Energy bounds for the spin-½ XX–Ising chain with bronze-mean bonds

An infinite chain has spins Sₙ of length ½ (ħ = 1). A bond of type A adds SˣₙSˣₙ₊₁ + SʸₙSʸₙ₊₁ to H, and one of type B adds 0.5 SᶻₙSᶻₙ₊₁. The letters are those of the infinite word that A → AAAB, B → A generates. Bound the ground-state energy per site, e.

Bounds are rounded outwards (lower ones down, upper ones up). Gaps come from the printed bounds.

The word begins AAABAAABAAABAAAABAAABAAA. The letter counts transform by [[3, 1], [1, 0]], with leading eigenvalue (3 + √13)/2, so A and B have frequencies (1 + √13)/6 and (5 − √13)/6. Counting longer words in the substituted ones gives theirs likewise. Share each term equally among the windows of three spins that hold it. H is the sum of the windows' operators, so e is at least the mean of their lowest levels.

bonds | frequency | operator | lowest level
AA | (−2 + √13)/3 | 0.5 (Sˣ₁Sˣ₂ + Sʸ₁Sʸ₂) + 0.5 (Sˣ₂Sˣ₃ + Sʸ₂Sʸ₃) | −√2/4 ≈ −0.35355
AB | (5 − √13)/6 | 0.5 (Sˣ₁Sˣ₂ + Sʸ₁Sʸ₂) + 0.25 Sᶻ₂Sᶻ₃ | −√17/16 ≈ −0.25769
BA | (5 − √13)/6 | 0.25 Sᶻ₁Sᶻ₂ + 0.5 (Sˣ₂Sˣ₃ + Sʸ₂Sʸ₃) | −√17/16 ≈ −0.25769

So e ≥ −0.3090.

On four spins equal shares give −0.3121. Shares may depend on the word, if they still add up along the chain. These optimized and rounded ones do better:

bonds | frequency | operator | lowest level
AAA | (−3 + √13)/2 | 0.3 (Sˣ₁Sˣ₂ + Sʸ₁Sʸ₂) + 0.4 (Sˣ₂Sˣ₃ + Sʸ₂Sʸ₃) + 0.3 (Sˣ₃Sˣ₄ + Sʸ₃Sʸ₄) | −√13/10 ≈ −0.3606
AAB | (5 − √13)/6 | 0.3 (Sˣ₁Sˣ₂ + Sʸ₁Sʸ₂) + 0.7 (Sˣ₂Sˣ₃ + Sʸ₂Sʸ₃) + 0.25 Sᶻ₃Sᶻ₄ | −0.3966
ABA | (5 − √13)/6 | 0 | 0
BAA | (5 − √13)/6 | 0.25 Sᶻ₁Sᶻ₂ + 0.7 (Sˣ₂Sˣ₃ + Sʸ₂Sʸ₃) + 0.3 (Sˣ₃Sˣ₄ + Sʸ₃Sʸ₄) | −0.3966

So e ≥ −0.2936.

On five spins equal shares give −0.2977. These optimized and rounded ones do better:

bonds | frequency | operator | lowest level
AAAA | (−7 + 2√13)/3 | 0.25 (Sˣ₁Sˣ₂ + Sʸ₁Sʸ₂) + 0.25 (Sˣ₂Sˣ₃ + Sʸ₂Sʸ₃) + 0.25 (Sˣ₃Sˣ₄ + Sʸ₃Sʸ₄) + 0.25 (Sˣ₄Sˣ₅ + Sʸ₄Sʸ₅) | −(1 + √3)/8 ≈ −0.3415
AAAB | (5 − √13)/6 | 0.25 (Sˣ₁Sˣ₂ + Sʸ₁Sʸ₂) + 0.5 (Sˣ₂Sˣ₃ + Sʸ₂Sʸ₃) + 0.75 (Sˣ₃Sˣ₄ + Sʸ₃Sʸ₄) + 0.25 Sᶻ₄Sᶻ₅ | −0.5661
AABA | (5 − √13)/6 | 0 | 0
ABAA | (5 − √13)/6 | 0 | 0
BAAA | (5 − √13)/6 | 0.25 Sᶻ₁Sᶻ₂ + 0.75 (Sˣ₂Sˣ₃ + Sʸ₂Sʸ₃) + 0.5 (Sˣ₃Sˣ₄ + Sʸ₃Sʸ₄) + 0.25 (Sˣ₄Sˣ₅ + Sʸ₄Sʸ₅) | −0.5661

So e ≥ −0.2872.

From above, cut the chain into blocks in symmetrized ground states, so that cut bonds average to zero. For example, open blocks have ground energies −0.500 for A, −0.125 for B, −1.118 for AAA, −0.782 for AAB and −1.008 for ABA. Optimized cuts give e ≤ −0.232 for blocks of up to 2 spins, −0.266 for 4, −0.2772 for 6, −0.2779 for 8, −0.2784 for 10, −0.2784 for 12 and −0.2788 for 14. With up to six, the main blocks are AAA (65% of the spins) and AAAA (35%). After 6 substitutions A and B become blocks of 1549 and 469 spins that tile the chain with the frequencies of A and B. On them, matrix-product states of bond dimension 16 have energies of at most −432.90 and −131.13, so the mean energy over the mean length gives e ≤ −0.2794.

In the optimized lower bounds below, each window may pass to the next any operator on their common spins, which can beat the shares printed above. A gap is the distance to −0.2794, as a fraction of |e| ≈ 0.2794.

spins | words | equal shares | gap | optimized | gap | time
3 | 3 | −0.3090 | 11% | −0.309 | 11% | 0.07 s
4 | 4 | −0.3121 | 12% | −0.293 | 4.9% | 0.2 s
5 | 5 | −0.2977 | 6.5% | −0.2864 | 2.5% | 0.3 s
6 | 6 | −0.297 | 6.3% | −0.2826 | 1.1% | 1 s
7 | 7 | −0.293 | 4.9% | −0.2812 | 0.64% | 9 s

Hence −0.2812 ≤ e ≤ −0.2794. The lower bound comes from the optimized windows of seven spins in this table, by a separate certificate that is not printed.